Sharing the kinetic energy among the terms of the potential √r + r⁴ in four dimensions

In the continuum in four dimensions, H = −∇² + V(r) (ħ = 1, mass ½), with V(r) = √r + r⁴. Bound the lowest level E for ℓ = 0, ℓ = 2 and ℓ = 4 by splitting H into two one-term problems. Errors, in brackets, are relative to the kinetic energy.

Bounds are rounded outwards (lower ones down, upper ones up), and the scaled levels ε are rounded down. Errors come from the printed numbers.

Give each term a share x of T = −∇². The lowest level of a sum is at least the sum of the lowest levels, which by scaling are x^(1/5) ε for √r and x^(2/3) ε for r⁴. Each ε is the level for coefficients of unit size. It depends on λ, where the centrifugal term is (λ² − ¼)/r². Validated node counts bound ε from below. The best shares make ⟨T⟩ equal in the pieces' own ground states. Next, λ²/r² can have its own shares y, so that a piece's kinetic part is proportional to x(−d²/dr² − 1/(4r²)) + yλ²/r², and its own λ is λ√(y/x). The best y make the pieces agree on ⟨1/r²⟩ too. Moments are uncertified, as is a piece's slack, which is its energy in the true state minus its lowest level. Errors are measured from the middle of the true level's interval.

For ℓ = 0, λ = 1, and the true level has 6.37809 < E < 6.37810, ⟨T⟩ ≈ 3.68 and ⟨1/r²⟩ ≈ 1.72. With ε = 2.08626 and 5.39422, equal shares give 1.816 + 3.398, or E ≥ 5.21 (32%), and ⟨T⟩ ≈ 0.726 and 4.53. Shares 0.0658 and 0.9342 give 1.2106 + 5.1549, or E ≥ 6.365 (0.36%), with ⟨T⟩ ≈ 3.68 and 3.68, and ⟨1/r²⟩ ≈ 2.04 and 1.70. With both kinds of share:
term | x | y | own λ | ε | level | ⟨1/r²⟩ | share of slack
√r | 0.045 | 0.0906 | 1.4189 | 2.26777 | 1.21967 | 1.72 | 96%
r⁴ | 0.955 | 0.9094 | 0.97583 | 5.31427 | 5.15362 | 1.72 | 4%
This sums to E ≥ 6.3732 (0.13%), so y removes 63% of the error. The radial function exp(−½(r/b)²) has ⟨H⟩ ≈ 2/b² + 1.133√b + 6b⁴. At b = 0.734 that is 3.7123 + 0.9707 + 1.7415, so E ≤ 6.425 (1.3%). The radial function exp(−½(r/b)^2.4) has ⟨H⟩ ≈ 2.75087/b² + 1.05616√b + 3.07746b⁴. At b = 0.864 that is 3.68504 + 0.98172 + 1.71493, so E ≤ 6.3817 (0.098%).

For ℓ = 2, λ = 3, and the true level has 13.98918 < E < 13.98919, ⟨T⟩ ≈ 8.66 and ⟨1/r²⟩ ≈ 0.690. With ε = 2.81186 and 12.8431, equal shares give 2.448 + 8.091, or E ≥ 10.53 (40%), and ⟨T⟩ ≈ 0.979 and 10.8. Shares 0.0328 and 0.9672 give 1.41961 + 12.56071, or E ≥ 13.9803 (0.10%), with ⟨T⟩ ≈ 8.66 and 8.66, and ⟨1/r²⟩ ≈ 0.760 and 0.688. With both kinds of share:
term | x | y | own λ | ε | level | ⟨1/r²⟩
√r | 0.018 | 0.039 | 4.4159 | 3.19182 | 1.429200 | 0.690
r⁴ | 0.982 | 0.961 | 2.9677 | 12.7116 | 12.558599 | 0.690
This sums to E ≥ 13.9877 (0.017%), so y removes 83% of the error. The radial function r² exp(−½(r/b)^2.4) has ⟨H⟩ ≈ 6.02906/b² + 1.252868√b + 8.638816b⁴. At b = 0.834 that is 8.66797 + 1.14416 + 4.17944, so E ≤ 13.9916 (0.028%).

For ℓ = 4, λ = 5, and the true level has 22.831515 < E < 22.831516, ⟨T⟩ ≈ 14.5 and ⟨1/r²⟩ ≈ 0.468. With ε = 3.33036 and 21.59, equal shares give 2.90 + 13.60, or E ≥ 16.5 (44%), and ⟨T⟩ ≈ 1.16 and 18.1. Shares 0.0213 and 0.9787 give 1.54229 + 21.28232, or E ≥ 22.8246 (0.048%), with ⟨T⟩ ≈ 14.5 and 14.5, and ⟨1/r²⟩ ≈ 0.500 and 0.467. With both kinds of share:
term | x | y | own λ | ε | level | ⟨1/r²⟩
√r | 0.011 | 0.0239 | 7.3701 | 3.8199 | 1.549996 | 0.468
r⁴ | 0.989 | 0.9761 | 4.9673 | 21.4383 | 21.280796 | 0.468
This sums to E ≥ 22.83079 (0.0050%), so y removes 90% of the error. The radial function r⁴ exp(−½(r/b)^2.4) has ⟨H⟩ ≈ 9.59198/b² + 1.37507√b + 16.20979b⁴. At b = 0.813 that is 14.51200 + 1.23985 + 7.08173, so E ≤ 22.8336 (0.014%).